Magnetization steps of spins 1 on a polyhedron of 16 triangles and 6 quadrilaterals

All 16 sites have spin s = 1. H = Σ J Sᵢ·Sⱼ over 36 bonds:
J = 1 on the path 1–2–…–16, 1–3, 1–4, 2–4, 2–7, 2–10, 3–12, 3–13, 4–15, 5–7, 5–8, 5–15, 6–8, 7–10, 8–14, 9–11, 9–12, 9–14, 10–12, 13–15, 13–16, 14–16
Bound the lowest energy E(S) of each total spin. With M the total Sᶻ, which M are provably the ground state's in H − hM?

Bounds on E(S) are rounded outwards (lower ones down, upper ones up). Gaps come from the printed bounds.

The polarized state has E(16) = 36×1 = 36. A magnon Σ uᵢS⁻ᵢ lowers this by ε if εuᵢ = Σⱼ J sⱼ(uᵢ − uⱼ). Here Σⱼ J sⱼ is 3 on {1,6,11,16} and 5 on {2,3,4,5,7,8,9,10,12,13,14,15}, which leads to ε(ε − 4)⁴(ε − 7)⁵(ε² − 7ε + 8)³ = 0. The largest ε is 7 (5-fold). With each spin split into 2s spins 1/2, magnons are bosons whose hard cores and SᶻSᶻ repulsion (J > 0) only raise the energy, so E(16 − k) ≥ 36 − 7k, and ε is the saturation field. A mode with this ε has u = 1 on {2,12} and −1 on {3,10}, and 0 elsewhere. Another lives on {5,8,14,15}. No bond joins these sets, so the bound is attained for k ≤ 2, and M jumps by at least 2 at h = 7.

For S = 8, split H − 3M into solvable pieces, whose minima add up to a lower bound. S(A) sums the spins on the sites A. M′ is a piece's own M:
  0.5 S(2,7,10)² − M′ is least at spin 0: 0.5×0 − 1×0 = 0; likewise S(3,12,13)², S(4,5,15)² and S(8,9,14)²
  0.5 S(1,2,3,4)² − 2M′ is least at spin 1: 0.5×2 − 2×1 = −1; likewise S(5,6,7,8)², S(9,10,11,12)² and S(13,14,15,16)²
The pieces' fields total 2 on 1, 6, 11, 16; 2 + 1 = 3 on 2, 3, 4, 5, 7, 8, 9, 10, 12, 13, 14, 15. The field missing on single spins costs at most 4×1×1 = 4. Subtract the squares' s(s+1) terms, 28. The sum is −4×1 − 4 − 28 = −36, so at M = S, E(S) ≥ −36 + 3S.

A moment bound minimizes ⟨H⟩ requiring only ⟨O†O⟩ ≥ 0 for spin polynomials O of a given degree, and that S² acts as S(S+1) in the moments used. From degree 2 it also uses two facts about a sector's lowest state: ⟨[H, Sᵢ·Sⱼ×Sₖ]⟩ = 0, and ⟨[O, [H, O]]⟩ ≥ 0 for O = Σ c Sᵢ·Sⱼ. At S = 8 the sizes are 9 (<0.1 s) and 357 (0.5 s) moments. Certified bounds on E(S), with the pieces retuned for each S:
S | multiplets | magnons ≥ | pieces ≥ | degree 1 ≥ | degree 2 ≥ | trial ≤
15 | 15 | 29.000 | 29.000 | 14.091 | 28.429 | 29.000
14 | 120 | 22.000 | 22.000 | 8.006 | 21.368 | 22.000
13 | 664 | 15.000 | 15.000 | 2.421 | 14.818 | 15.454
12 | 2820 | 8.000 | 8.000 | −2.664 | 8.784 | 9.720
11 | 9708 | 1.000 | 3.000 | −7.249 | 3.273 | 4.360
10 | 28,000 | −6.000 | −2.000 | −11.333 | −1.707 | −0.733
9 | 69,120 | −13.000 | −7.000 | −14.917 | −6.140 | −5.119
8 | 148,122 | −20.000 | −12.000 | −18.001 | −10.018 | −9.088
7 | 278,070 | −27.000 | −15.000 | −20.584 | −13.328 | −11.914
6 | 459,576 | −34.000 | −18.000 | −22.666 | −16.069 | −14.480
5 | 669,240 | −41.000 | −21.000 | −24.251 | −18.272 | −16.605
4 | 854,880 | −48.000 | −24.000 | −25.501 | −19.971 | −18.541
3 | 945,504 | −55.000 | −25.000 | −26.501 | −21.212 | −19.653
2 | 877,320 | −62.000 | −26.000 | −27.251 | −22.079 | −20.494
1 | 625,992 | −69.000 | −27.000 | −27.751 | −22.627 | −21.080
0 | 227,475 | −76.000 | −28.000 | −28.001 | −22.886 | −21.400

Relative to the spectrum's width, about 36 + 21.4 = 57.4, the worst gaps to the trial energies are 95.1% for magnons (at S = 0), 11% for pieces (at S = 0), 26% for degree 1 (at S = 15) and 2.9% for degree 2 (at S = 5).

M = S is lowest wherever its trial energy − hS is below the lower bound − hS′ of every other spin S′. That proves no step below saturation.